The scattering length of the potential r e^(−r) + r e^(−4r) in the s wave, bounded by its Born series

In the continuum in three dimensions, H = −∇² + g v(r) (ħ = 1, mass ½), with v(r) = r e^(−r) + r e^(−4r). At zero energy and ℓ = 0 the radial function R approaches 1 − a/r. How tightly do N Born terms confine a at g = −0.4 and g = 1, and what changes with v multiplied by e^(−r)?

Bounds are rounded outwards (lower ones down, upper ones up), as is the limit on the eigenvalues x, but coefficients in formulas go to the nearest. Percentages, except shares of μ, come from the printed numbers.

Expand r R = Σ(−g)ⁿfₙ from the free solution f₀ = r. Later orders are bounded and solve −fₙ₊₁″ = v fₙ with fₙ₊₁(0) = 0. Then a = m₀g − m₁g² + m₂g³ − …, with mₙ = fₙ₊₁(∞).

v f₀ = r²e^(−r) + r²e^(−4r)
f₁ = 771/128 − (6 + 4r + r²)e^(−r) − (3/128 + r/16 + r²/16)e^(−4r)
m₀ = 771/128 ≈ 6.023438
m₁ ≈ 8.341344, m₂ ≈ 12.31572, m₃ ≈ 18.32573, m₄ ≈ 27.29971, m₅ ≈ 40.67535

These are moments of a positive measure μ on the eigenvalues x of the Birman–Schwinger kernel K = √v (−∇²)⁻¹ √v, and a = ∫ g dμ/(1 + gx). Here Tr K = 65/32 = 2.03125, which exceeds each x, so 0 < x < 1/0.49. For g > −0.49, Jensen's inequality for dμ shows that (771g/128)/(1 + 1.38481g) is below a for repulsion and above it for attraction. For x dμ it gives a ≤ 771g/128 − 8.34134g²/(1 + 1.47647g). For (1 − 0.49x)dμ, whose mean is (m₁ − 0.49m₂)/(m₀ − 0.49m₁) ≈ 1.19134, it gives a ≥ 4.65154g/(1 + 1.19134g) + 1.37190g/(1 + 100g/49). With m₀m₂ − m₁² ≈ 4.6049, m₀m₃ − m₁m₂ ≈ 7.6543 and m₁m₃ − m₂² ≈ 1.1844, the two-point Gauss rule sharpens the first formula to (771g/128 + 1.67077g²)/(1 + 1.66219g + 0.257197g²). Decimals are shown rounded, while these formulas, the Born sums and the bounds use unrounded ones. The tables use such rules for N moments, fixing nodes at the ends of the range as needed (Radau, Lobatto), and gaps are relative to a as found by direct integration.

At g = −0.4 the sector has no bound state, since 0.4 < 0.49:
N | Born sum | lower | upper | gap
1 | −2.409 | −13.12 | −2.40 | 188%
2 | −3.744 | −9.68 | −5.40 | 75%
3 | −4.532 | −6.55 | −5.669 | 15%
4 | −5.001 | −5.784 | −5.69279 | 1.6%
5 | −5.281 | −5.6953 | −5.693262 | 0.036%
6 | −5.447 | −5.693333 | −5.69327577 | 0.0010%
Direct integration (uncertified) gives −5.69327592, so the four-term sum misses by 12% and the Gauss rule by 0.0085%.

At g = 1 the series diverges, its radius being below m₀/m₁ ≈ 0.7221:
N | Born sum | lower | upper | gap
1 | 6.023 | 1.98 | 6.03 | 154%
2 | −2.318 | 2.52 | 3.29 | 29%
3 | 9.998 | 2.573 | 2.656 | 3.1%
4 | −8.328 | 2.63555 | 2.648 | 0.47%
5 | 18.97 | 2.63580 | 2.636273 | 0.018%
6 | −21.70 | 2.6362290 | 2.636258 | 0.0011%
Direct integration (uncertified) gives 2.6362301, so the upper bound has 95% of the slack at N = 4.

With v multiplied by e^(−r):
v f₀ = r²e^(−2r) + r²e^(−5r)
f₁ = 1923/5000 − (3/8 + r/2 + r²/4)e^(−2r) − (6/625 + 4r/125 + r²/25)e^(−5r)
m₀ = 1923/5000 = 0.3846
m₁ ≈ 0.06897260, m₂ ≈ 0.01322372, m₃ ≈ 0.002556603
Now Tr K = 133/500 = 0.266, so 0 < x < 1/3.7. For g > −3.7, 0.303151g/(1 + 0.154904g) + 0.0814486g/(1 + 10g/37) ≤ a ≤ 1923g/5000 − 0.0689726g²/(1 + 0.191724g). At g = −0.4 that is −0.1657989 ≤ a ≤ −0.16579222, around the integrated −0.1657928764, a gap of 0.0040% instead of 15%. The Gauss rule (1923g/5000 + 0.0143495g²)/(1 + 0.216646g + 0.00446939g²) gives a ≤ −0.1657928748. Numerically, the largest x is 1/5.165 instead of 1/0.6711, and its share of μ 92% again.